Ten neutrons in the 0i13/2 shell with an attraction in J = 12 pairs alone: bounds on the ground state

Ten neutrons occupy one j = 13/2 orbit, a finite basis of 14 states. In MeV,
H = −n₁₂,
where n_J counts the pairs of angular momentum J = 0, 2, …, 12. The lowest level thus has as many J = 12 pairs as its quantum numbers permit. Bound E, the lowest of the 55 levels with any total spin I.

Bounds are rounded outwards (lower ones down, upper ones up), and the certificate's collected terms down. Gaps and percentages come from the printed numbers.

⟨H⟩ depends only on the mean n_J ≥ 0, so minimizing it under any conditions that every state obeys bounds E from below. There are 10·9/2 = 45 pairs, so E ≥ 45·(−1) = −45. That minimum has n₁₂ = 45.

The square of the rank-k multipole operator (k = 1, …, 13) can't be negative. Recoupled into pairs, it is G_k = 10 + 2 Σ R_k(J) n_J ≥ 0, with R_k(J) = −14{13/2 13/2 J; 13/2 13/2 k} (a 6j symbol). The four holes form pairs too. In a channel of w = 2J + 1 states, reordering the operators counts h_J = n_J + w(1 − 2·10/14) ≥ 0 of them, so n₀ ≥ 3/7, n₂ ≥ 15/7, n₄ ≥ 27/7, n₆ ≥ 39/7, n₈ ≥ 51/7, n₁₀ ≥ 9 and n₁₂ ≥ 75/7. With v particles unpaired (the seniority), the quasi-spin Casimir gives n₀ = (10 − v)(6 − v)/28. The levels divide into 1 with v = 0, 6 with v = 2 and 48 with v = 4, so n₀ ≤ 15/7.

Of these 21 inequalities the minimum violates eleven. Each step imposes the violated one that raises the bound most. Only the closest runners-up are named, and bounds come from the unrounded minima.
1. G₅ = 10 − (184756 n₀ + 39083 n₂ − 81415 n₄ − 2886 n₆ + 64614 n₈ − 60159 n₁₀ + 73931 n₁₂)/92378 is −26.0 there. Imposing G₅ ≥ 0 gives E ≥ −29.54, at n₄ ≈ 15.47 and n₁₂ ≈ 29.53. In its place, G₃ (which was −22) would give −30.65, G₄ (which was −34) would give −33.67 and n₁₀ ≥ 9 would give −36.00.
2. Imposing n₈ ≥ 51/7 gives E ≥ −22.69, at n₄ ≈ 15.03, n₈ = 51/7 and n₁₂ ≈ 22.68. In its place, G₃ (which was −12) would give −24.44, G₄ (which was −27) would give −24.64 and G₆ (which was −16) would give −24.68.
3. G₆ = 10 + (41990 n₀ − 969 n₂ − 15865 n₄ + 13521 n₆ − 3489 n₈ − 2425 n₁₀ − 10153 n₁₂)/20995 is −13.5 there. Imposing G₆ ≥ 0 gives E ≥ −18.89, at n₆ ≈ 3.31, n₈ = 51/7, n₁₀ ≈ 15.52 and n₁₂ ≈ 18.88. In its place, G₉ (which was −6.6) would give −19.66.
4. Imposing n₂ ≥ 15/7 gives E ≥ −17.64, at n₂ = 15/7, n₆ ≈ 2.52, n₈ = 51/7, n₁₀ ≈ 15.42 and n₁₂ ≈ 17.64. In its place, n₄ ≥ 27/7 would give −18.24.
5. Imposing n₆ ≥ 39/7 gives E ≥ −16.97, at n₂ = 15/7, n₄ ≈ 4.01, n₆ = 39/7, n₈ = 51/7, n₁₀ ≈ 9.02 and n₁₂ ≈ 16.97. In its place, n₄ ≥ 27/7 would give −17.00.
6. Imposing n₀ ≥ 3/7 gives E ≥ −16.46, at n₀ = 3/7, n₂ = 15/7, n₄ ≈ 5.72, n₆ = 39/7, n₈ = 51/7, n₁₀ ≈ 7.39 and n₁₂ ≈ 16.46. In its place, G₄ (which was −3.0) would give −16.64.
7. G₄ = 10 + (7956 n₀ + 3519 n₂ − 2263 n₄ − 3006 n₆ + 1494 n₈ + 2349 n₁₀ − 3861 n₁₂)/3978 is −3.6 there. Imposing G₄ ≥ 0 gives E ≥ −16.06, at n₀ = 3/7, n₂ = 15/7, n₄ ≈ 3.17, n₆ = 39/7, n₈ = 51/7, n₁₀ ≈ 10.34 and n₁₂ ≈ 16.05. In its place, n₁₀ ≥ 9 would give −16.24.
8. Imposing n₄ ≥ 27/7 gives E ≥ −15.75, at n₀ ≈ 0.654, n₂ = 15/7, n₄ = 27/7, n₆ = 39/7, n₈ = 51/7, n₁₀ ≈ 9.74 and n₁₂ ≈ 15.75. In its place, G₃ (which was −0.33) would give −15.92.
9. G₃ = 10 − (48620 n₀ + 31603 n₂ + 2105 n₄ − 19994 n₆ − 16654 n₈ + 10725 n₁₀ + 17303 n₁₂)/24310 is −0.36 there. Imposing G₃ ≥ 0 gives E ≥ −15.67, at n₀ ≈ 0.592, n₂ = 15/7, n₄ = 27/7, n₆ = 39/7, n₈ ≈ 7.50, n₁₀ ≈ 9.67 and n₁₂ ≈ 15.66.
Now all 21 hold, and n₈ ≥ 51/7, G₆ and n₀ ≥ 3/7 are no longer tight. For a certificate, subtract the conditions with rounded multipliers, collect terms, and give all 45 pairs the lowest coefficient:
H ≥ H − 0.12 G₅ − 0.189 h₂ − 0.4317 h₆ − 0.4879 G₄ − 0.454 h₄ − 0.237 G₃
≥ −3.8877 − 0.2618 n₀ − 0.2618 n₂ − 0.2617 n₄ − 0.2617 n₆ − 0.2617 n₈ − 0.2617 n₁₀ − 0.2618 n₁₂
≥ −3.8877 − 45·0.2618 ≥ −15.67.
Leaving out one group at a time, the linear program falls to −16.61 without the hole pairs, to −16.24 without the even-rank G_k and to −16.11 without the odd-rank G_k, and can spare seniority.

Trial states in this sector bound E from above. The one of seniority 0, with n_J ≈ 2.14, 2.38, 4.29, 6.19, 8.10, 10.00, 11.90, gives E ≤ −11.90. The best vector in 55 determinants (10 ms), with n_J ≈ 0.43, 2.14, 3.86, 5.57, 7.85, 10.71, 14.44, gives E ≤ −14.44. The best vector's excess of 1.23 MeV over −15.67 comes from the certificate's terms (multiplier times value in the unrounded state), led by 0.4879·1.60 for G₄ (63%), 0.237·0.980 for G₃ (19%) and 0.12·1.74 for G₅ (17%). The other 1% is rounding and smaller terms.

For O of the form a†a†a† (T1) or a†a†a (T2), the three-body terms of O†O + OO† ≥ 0 cancel, which leaves 34 matrix conditions on the n_J, of size ≤ 7. Step 9 violates nine, above all T2 at rank 7/2. That one implies −20 n₀ + 15 n₂ + 39 n₄ + n₆ − 5 n₈ + 125 n₁₀ − 98 n₁₂ ≥ 0, where step 9 has −187, and this cut alone gives −15.06. With all 34, a minimum (uncertified) has n_J ≈ 0.43, 2.14, 3.86, 5.61, 7.80, 10.61, 14.55.
conditions | E ≥ | gap | time
sum rules | −45.00 | 1469% | <1 ms
linear program | −15.67 | 59% | 2 ms
+ T1 | −15.67 | 59% | 20 ms
+ T2 | −14.56 | 5.8% | 50 ms
Gaps to the upper bound are shares of the 2.08 MeV of binding below −12.36, the mean energy of all states. So −14.56 ≤ E ≤ −14.44 MeV, with the lower bound from the T2 row, whose own certificate isn't printed.

At fixed I, Σ J(J + 1) n_J is fixed too, and each spin gets its own two lower bounds and upper bound. Here are eight of them.
I | levels | linear program | + T1, T2 | E ≤
12 | 4 | −13.97 | −13.49 | −13.00
13 | 2 | −14.16 | −13.60 | −12.99
14 | 3 | −14.35 | −13.71 | −13.17
15 | 1 | −14.56 | −13.83 | −13.01
16 | 2 | −14.78 | −13.96 | −13.53
17 | 1 | −15.01 | −14.09 | −13.10
18 | 1 | −15.23 | −14.24 | −13.94
20 | 1 | −15.53 | −14.55 | −14.44
The ground state lies at or below −14.44. Run on all 19 possible spins, listed or not, the linear program leaves 15 ≤ I ≤ 20 for it, the least bound among the rest being −14.35 at I = 14. Adding T1 and T2 proves that I = 20, the least bound among the rest being −14.24 at I = 18. The least of all the spins' bounds, at I = 20, sharpens the result to E ≥ −14.55 MeV.